When does a star of 10 + 3 + 1 relativistic bosons with masses 1, 2 and 10 collapse?

In the 3D continuum, H = Σ √(pᵢ² + mᵢ²) − GΣ mᵢmⱼ/rᵢⱼ, with ħ = c = 1. The bosons are 10 of mass 1 (A), 3 of mass 2 (B) and 1 of mass 10 (C). Bound G*, the coupling beyond which H has no lower bound.

Final and intermediate bounds are rounded outwards (lower ones down, upper ones up), with each t rounded up. Gaps come from the printed bounds.

1. Sharing out the pairs. By Kato's inequality, √(p² + m²) ≥ |p| ≥ 2/(πr) about any point. Split each pair's attraction between its two ends, and call a particle's total its load. Then H ≥ 0 if G times every load is at most 2/π. In units of G, the strengths total 45 for AA, 12 for BB, 60 for AB, 100 for AC and 60 for BC.
Split evenly, each A carries (45 + 0.5·60 + 0.5·100)/10 = 12.5, B carries (12 + 0.5·60 + 0.5·60)/3 = 24 and C carries (0.5·100 + 0.5·60) = 80. So G* ≥ 2/(π·80) ≥ 0.00795.
If A takes 0.88 of AB, A takes all of AC and B takes 0.67 of BC, each A carries (45 + 0.88·60 + 100)/10 = 19.78, B carries (12 + 0.12·60 + 0.67·60)/3 = 19.8 and C carries (0.33·60) = 19.8. So G* ≥ 2/(π·19.8) ≥ 0.03215.

2. A collapsing state. √(p² + m²) ≤ |p| + m, and e^(−ar) has ⟨|p|⟩ = 8a/(3π). Clouds from e^(−ar) and e^(−br) have ⟨1/r₁₂⟩ = ab(a² + 3ab + b²)/(a + b)³, which is 5a/8 at a = b. Put A in e^(−λr), B in e^(−2λr) and C in e^(−3λr). The kinetic energy is at most the rest mass plus 152λ/(3π). The attraction is Gλ times 45·5·1/8 + 12·5·2/8 + 60·2·(1² + 3·2 + 2²)/3³ + 100·3·(1² + 3·3 + 3²)/4³ + 60·2·3·(2² + 3·2·3 + 3²)/5³ ≥ 270.35. If that wins, ⟨H⟩ → −∞ as λ grows, so G* ≤ 152/(3π·270.35) ≤ 0.05966.

Result: 0.03215 ≤ G* ≤ 0.05966. Relative to the upper bound, 0.05966, the gaps are 86.7% (even split) and 46.1% (tuned split).

Below collapse, use √(p² + m²) ≥ t|p| + m√(1 − t²) with t ≥ πG·load/2, so that t|p| cancels each load. From above, ⟨√(p² + m²)⟩ ≤ √(⟨p²⟩ + m²). At G = 0.02, t = 0.622, 0.623, 0.623 puts the lowest energy above 10·√(1 − 0.622²) + 6·√(1 − 0.623²) + 10·√(1 − 0.623²) ≥ 20.345. Step 2's state at λ = 0.34 puts it below 10·√(0.34² + 1²) + 3·√(0.68² + 2²) + √(1.02² + 10²) − 0.02·0.34·270.35 ≤ 25.114, against the rest mass 26.

Second case. The bosons are 10 of mass 1 (A), 3 of mass 6 (B) and 1 of mass 10 (C).

1. Sharing out the pairs. In units of G, the strengths total 45 for AA, 108 for BB, 180 for AB, 100 for AC and 180 for BC.
Split evenly, each A carries (45 + 0.5·180 + 0.5·100)/10 = 18.5, B carries (108 + 0.5·180 + 0.5·180)/3 = 96 and C carries (0.5·100 + 0.5·180) = 140. So G* ≥ 2/(π·140) ≥ 0.00454.
If A takes all of AB, A takes all of AC and B takes 0.6 of BC, each A carries (45 + 180 + 100)/10 = 32.5, B carries (108 + 0.6·180)/3 = 72 and C carries (0.4·180) = 72. So G* ≥ 2/(π·72) ≥ 0.00884.

2. A collapsing state. Put A in a state so wide that only its rest mass counts, B in e^(−5λr) and C in e^(−6λr). The kinetic energy is at most the rest mass plus 168λ/(3π). The attraction is Gλ times 108·5·5/8 + 180·5·6·(5² + 3·5·6 + 6²)/11³ ≥ 950.12. If that wins, ⟨H⟩ → −∞ as λ grows, so G* ≤ 168/(3π·950.12) ≤ 0.01877.

Result: 0.00884 ≤ G* ≤ 0.01877. Relative to the upper bound, 0.01877, the gaps are 75.8% (even split) and 52.9% (tuned split).

At G = 0.006, t = 0.307, 0.679, 0.679 puts the lowest energy above 10·√(1 − 0.307²) + 18·√(1 − 0.679²) + 10·√(1 − 0.679²) ≥ 30.07. Step 2's state at λ = 0.37 puts it below 10 + 3·√(1.85² + 6²) + √(2.22² + 10²) − 0.006·0.37·950.12 ≤ 36.98, against the rest mass 38.

Third case. The bosons are 10 of mass 2 (A), 3 of mass 3 (B) and 1 of mass 6 (C).

1. Sharing out the pairs. In units of G, the strengths total 180 for AA, 27 for BB, 180 for AB, 120 for AC and 54 for BC.
Split evenly, each A carries (180 + 0.5·180 + 0.5·120)/10 = 33, B carries (27 + 0.5·180 + 0.5·54)/3 = 48 and C carries (0.5·120 + 0.5·54) = 87. So G* ≥ 2/(π·87) ≥ 0.00731.
If A takes 0.56 of AB, A takes all of AC and B takes 0.26 of BC, each A carries (180 + 0.56·180 + 120)/10 = 40.08, B carries (27 + 0.44·180 + 0.26·54)/3 = 40.08 and C carries (0.74·54) = 39.96. So G* ≥ 2/(π·40.08) ≥ 0.01588.

2. A collapsing state. Put A in e^(−2λr), B in e^(−3λr) and C in e^(−4λr). The kinetic energy is at most the rest mass plus 264λ/(3π). The attraction is Gλ times 180·5·2/8 + 27·5·3/8 + 180·2·3·(2² + 3·2·3 + 3²)/5³ + 120·2·4·(2² + 3·2·4 + 4²)/6³ + 54·3·4·(3² + 3·3·4 + 4²)/7³ ≥ 854.26. If that wins, ⟨H⟩ → −∞ as λ grows, so G* ≤ 264/(3π·854.26) ≤ 0.03280.

Result: 0.01588 ≤ G* ≤ 0.03280. Relative to the upper bound, 0.03280, the gaps are 77.7% (even split) and 51.6% (tuned split).

At G = 0.01, t = 0.630, 0.630, 0.628 puts the lowest energy above 20·√(1 − 0.630²) + 9·√(1 − 0.630²) + 6·√(1 − 0.628²) ≥ 27.19. Step 2's state at λ = 0.28 puts it below 10·√(0.56² + 2²) + 3·√(0.84² + 3²) + √(1.12² + 6²) − 0.01·0.28·854.26 ≤ 33.83, against the rest mass 35.